Barta's bound for the Heisenberg model on a 16-site fragment of the honeycomb lattice

For 16 spins 1/2, H = Σ Sᵢ·Sⱼ over 19 bonds: 1–2, 1–4, 2–5, 3–4, 3–6, 4–7, 5–8, 6–9, 7–8, 7–10, 8–11, 9–10, 9–12, 10–13, 11–14, 12–15, 13–14, 13–16, 15–16. Bound the lowest energy E with total Sᶻ = 0, and the step from E to the lowest energy with Sᶻ = 1.

Bounds are rounded outwards (lower ones down, upper ones up) unless marked “about”. Errors and the step's range come from the printed bounds.

Rotating the sublattice {1,3,5,7,9,11,13,15} by π about z (Marshall) makes every exchange element −1/2, so E ≥ min Hψ/ψ for any ψ > 0 on the 12,870 configurations with 8 spins down. By Lieb–Mattis the ground state has spin (8 − 8)/2 = 0, so E is its energy. If a counts antiparallel bonds, ψ = 1 has Hψ/ψ = 4.75 − a. As a is at most 19 and averages 19×2×8×8/(16×15) = 152/15, −14.25 ≤ E ≤ −5.383.

Take ψ = tᵃ with t = 1.34. Exchanging an antiparallel bond's spins adds −½t^(the change in a) to the diagonal energy. The worst configuration at each a:
a | configurations | down spins of the worst | Hψ/ψ
19 | 2 | {1,3,5,7,9,11,13,15} | −4.75 − ½(6t⁻² + 8t⁻³ + 5t⁻⁴) ≥ −8.859
17 | 12 | {1,5,6,7,9,11,13,15} | −3.75 − ½(t² + 2t⁻¹ + 7t⁻² + 4t⁻³ + 3t⁻⁴) ≥ −8.640
16 | 56 | {2,3,4,8,9,11,13,15} | −3.25 − ½(4 + 2t⁻¹ + 6t⁻² + 4t⁻³) ≥ −8.499
15 | 164 | {1,3,5,9,10,11,13,15} | −2.75 − ½(t⁴ + 8t⁻¹ + 6t⁻²) ≥ −9.018
14 | 468 | {1,3,5,8,9,10,13,15} | −2.25 − ½(t² + 2t + 2 + 5t⁻¹ + 4t⁻²) ≥ −8.468
13 | 1036 | {1,3,5,9…13} | −1.75 − ½(t⁴ + t² + 2t + 5t⁻¹ + 4t⁻²) ≥ −8.580
12 | 1624 | {2,3,7…11,15} | −1.25 − ½(t⁴ + 2t² + t + 2 + 3t⁻¹ + 3t⁻²) ≥ −8.283
11 | 2232 | {1,3,5,9,10,12,13,14} | −0.75 − ½(t⁴ + t³ + 2t² + 2t + 2t⁻¹ + 3t⁻²) ≥ −8.283
10 | 2296 | {2,6…11,15} | −0.25 − ½(2t⁴ + 2t² + 2t + 2 + 2t⁻²) ≥ −8.167
9 | 2036 | {2,3,5,9,10,12,13,14} | 0.25 − ½(t⁴ + 2t³ + 3t² + 2t + t⁻²) ≥ −8.081
8 | 1538 | {1,5,6,8,9,11,12,14} | 0.75 − ½(2t⁴ + t³ + 2t² + t + 1 + t⁻²) ≥ −6.922
7 | 892 | {1,2,5,6,9,10,13,14} | 1.25 − ½(t⁴ + 4t³ + 2t²) ≥ −6.970
6 | 388 | {1,3,4,6,9,11,12,14} | 1.75 − ½(2t⁴ + 2t³ + 2t²) ≥ −5.676
5 | 100 | {3…10} | 2.25 − ½(t⁴ + 3t³ + t²) ≥ −3.870
4 | 20 | {1,2,3,4,6,7,9,10} | 2.75 − ½(2t⁴ + t³ + t²) ≥ −2.576
3 | 6 | {1…8} | 3.25 − ½(t⁴ + 2t³) ≥ −0.769
So E ≥ −9.018. Raising t worsens the row a = 15, and lowering it a = 19. Numerically, those values of a hold 15% and 9.4% of the true state's weight.

For comparison, H is the sum of the stars of 2 and 3 bonds around {1,3,5,7,9,11,13,15}, with the minima −(2 + 2)/4 and −(3 + 2)/4, so E ≥ −5×1 − 3×1.25 = −8.75.

The eigenvector certifies −7.81629 ≤ E ≤ −7.81628. Barta's and Rayleigh's bounds, each optimized, with parameters counted after symmetry and errors relative to that upper end:
  tᵃ (1 parameter): −9.018 (15%) and −7.490 (4.2%)
  a factor per bond (6 parameters): −8.489 (8.6%) and −7.579 (3.0%)
  + pairs at distance 2 (14 parameters, 0.1 s): −8.374 (7.1%) and −7.688 (1.6%)
  + all pairs (32 parameters, 0.3 s): −8.102 (3.7%) and −7.772 (0.57%)
Rayleigh's best t is about 1.579, and at its unrounded value Barta's bound is about −12.3.

With 7 spins down, such functions give [−7.798, −7.428]. So by them alone the singlet–triplet gap lies between −7.798 + 7.772 = −0.026 and −7.428 + 8.102 = 0.674, which doesn't even show its sign. That sector's eigenvector certifies [−7.45552, −7.45551], and the two eigenvectors narrow the difference to [0.36076, 0.36078].